A ground-state bootstrap for a spin-½ chain with XX, XZ and ZX terms

Each site n ∈ ℤ has a spin ½, with Pauli matrices Xₙ, Yₙ, Zₙ, and

H = Σₙ [XₙXₙ₊₁ − XₙZₙ₊₁ − ZₙXₙ₊₁].

Without a trial state, bound ⟨YₙYₙ₊₁⟩ and the energy per site, e, in every translation-invariant ground state.

Bounds are rounded outwards (lower ones down, upper ones up). Widths and percentages come from the printed bounds.

A ground state is stationary and no local operator A can lower its energy, so ⟨[H, A]⟩ = 0 and ⟨A†[H, A]⟩ ≥ 0. Here

[H, Xₙ] = 2i(−Xₙ₋₁Yₙ − YₙXₙ₊₁),
[H, Yₙ] = 2i(Xₙ₋₁Xₙ + Xₙ₋₁Zₙ − Zₙ₋₁Zₙ + XₙXₙ₊₁ + ZₙXₙ₊₁ − ZₙZₙ₊₁),
[H, Zₙ] = 2i(−Xₙ₋₁Yₙ + Zₙ₋₁Yₙ − YₙXₙ₊₁ + YₙZₙ₊₁).

A semidefinite program over locally translation-invariant density matrices on three spins gives only ⟨YₙYₙ₊₁⟩ ≥ −1. Each line adds one equation, or the real part of one inequality, rescaled and with its strings translated to the origin. It was picked for its gain and brevity, from up to 12 violated ones tried at that step. Its value at the previous optimum and the program's new bound follow. Any last steps that gained almost nothing are left out.
- A = 2X₁ + Z₂ + iY₁X₂: ⟨2X₁X₂ − 2X₁Z₂ − 2Y₁Y₂ − 4Z₁X₂ + Z₁Z₂ + 2X₁X₃⟩ ≤ −2 (was 2.00), and now ⟨YₙYₙ₊₁⟩ ≥ −0.481.
- A = 2X₁ − 2Z₁ + iY₁Z₂: ⟨2X₁X₂ − 7X₁Z₂ − 5Z₁X₂ − 8Z₁Z₂ + 4Z₁Z₃⟩ ≤ −4 (was 4.09), and now ⟨YₙYₙ₊₁⟩ ≥ −0.171.
- A = 2X₂ + Z₂ + 2iX₁Y₂: ⟨14X₁X₂ − 19X₁Z₂ − 11Z₁X₂ + 4Z₁Z₂ + 12X₁X₃ − 4X₁Z₃⟩ ≤ −12 (was −6.25), and now ⟨YₙYₙ₊₁⟩ ≥ −0.132.
- A = 2Z₂ + iX₁Y₂ − iZ₁Y₂: ⟨12X₁X₂ − 7X₁Z₂ − 9Z₁X₂ + 4X₁X₃ − 4X₁Z₃ − 4Z₁X₃ + 4Z₁Z₃⟩ ≤ −8 (was −6.50), and now ⟨YₙYₙ₊₁⟩ ≥ −0.101.

Starting afresh from ⟨YₙYₙ₊₁⟩ ≤ 1:
- A = Y₁ + Y₂ − 2iX₁X₂: ⟨2X₁X₂ − 7X₁Z₂ + 4Y₁Y₂ − 7Z₁X₂ − Z₁Z₂ + 4X₁X₃⟩ ≤ −4 (was 4.00), and now ⟨YₙYₙ₊₁⟩ ≤ 0.807.
- A = Y₁: ⟨2X₁X₂ + X₁Z₂ + Z₁X₂ − 2Z₁Z₂⟩ = 0 (was 0.59), and now ⟨YₙYₙ₊₁⟩ ≤ 0.794.

Starting afresh from e ≤ 1.733:
- A = 2Y₂ − iX₁X₂ − iX₁Z₂: ⟨12X₁X₂ − 13X₁Z₂ + 4Y₁Y₂ − 11Z₁X₂ + 8X₁X₃ − 4X₁Z₃⟩ ≤ −8 (was 28.78), and now e ≤ 0.108.
- A = 2Z₂ + iY₁X₂ − 2iZ₁Y₂: ⟨18X₁X₂ − 5X₁Z₂ − 4Y₁Y₂ − 19Z₁X₂ + 4Z₁Z₂ − 4X₁X₃ + 4X₁Z₃ − 8Z₁X₃ + 4Z₁Z₃⟩ ≤ −8 (was 13.46), and now e ≤ −0.193.
- A = X₂ + iX₁Y₂ − iY₁Z₂: ⟨4X₁X₂ − 7X₁Z₂ − 2Y₁Y₂ − Z₁X₂ + 2Z₁X₃ − 2Z₁Z₃⟩ ≤ −2 (was 4.34), and now e ≤ −0.462.

The state may be averaged over complex conjugation and over the Pauli strings that commute with H, which settles many equations. With the remaining ones that fit the window (for single strings A within it), and the inequalities of all A on k adjacent spins, the bounds are as follows. Widths are those of e, relative to the estimate |e| ≈ 1.6776 from the trial state below.

spins | k | equations | ⟨YₙYₙ₊₁⟩ | e | width / |e| | time
3 | 2 | 1 | 0.089 to 0.676 | −1.733 to −0.745 | 59% | 0.06 s
4 | 3 | 14 | 0.176 to 0.501 | −1.733 to −1.065 | 40% | 0.2 s
5 | 3 | 40 | 0.184 to 0.457 | −1.689 to −1.143 | 33% | 0.4 s
6 | 3 | 200 | 0.184 to 0.424 | −1.689 to −1.218 | 28% | 7 s

A matrix-product state of bond dimension 16 has ⟨YₙYₙ₊₁⟩ = 0.1874 and proves e ≤ −1.6776. On six spins:

conditions | ⟨YₙYₙ₊₁⟩
equations only | −0.789 to 0.632
equations, k = 1 | −0.789 to 0.632
equations, k = 2 | 0.097 to 0.440
equations, k = 3 | 0.184 to 0.424
e ≤ −1.6776 only | 0.141 to 0.320
equations, k = 3, e ≤ −1.6776 | 0.185 to 0.238

The interval from commutators, of width 0.240, is 1.3 times wider than the one from the trial energy, of width 0.179. On six spins positivity alone gives e ≥ −1.689, and commutators add nothing to these digits. Without a trial state, the best bounds are 0.184 ≤ ⟨YₙYₙ₊₁⟩ ≤ 0.424 and −1.689 ≤ e ≤ −1.218. They come from the first table's row for six spins. The programs' certificates are not printed.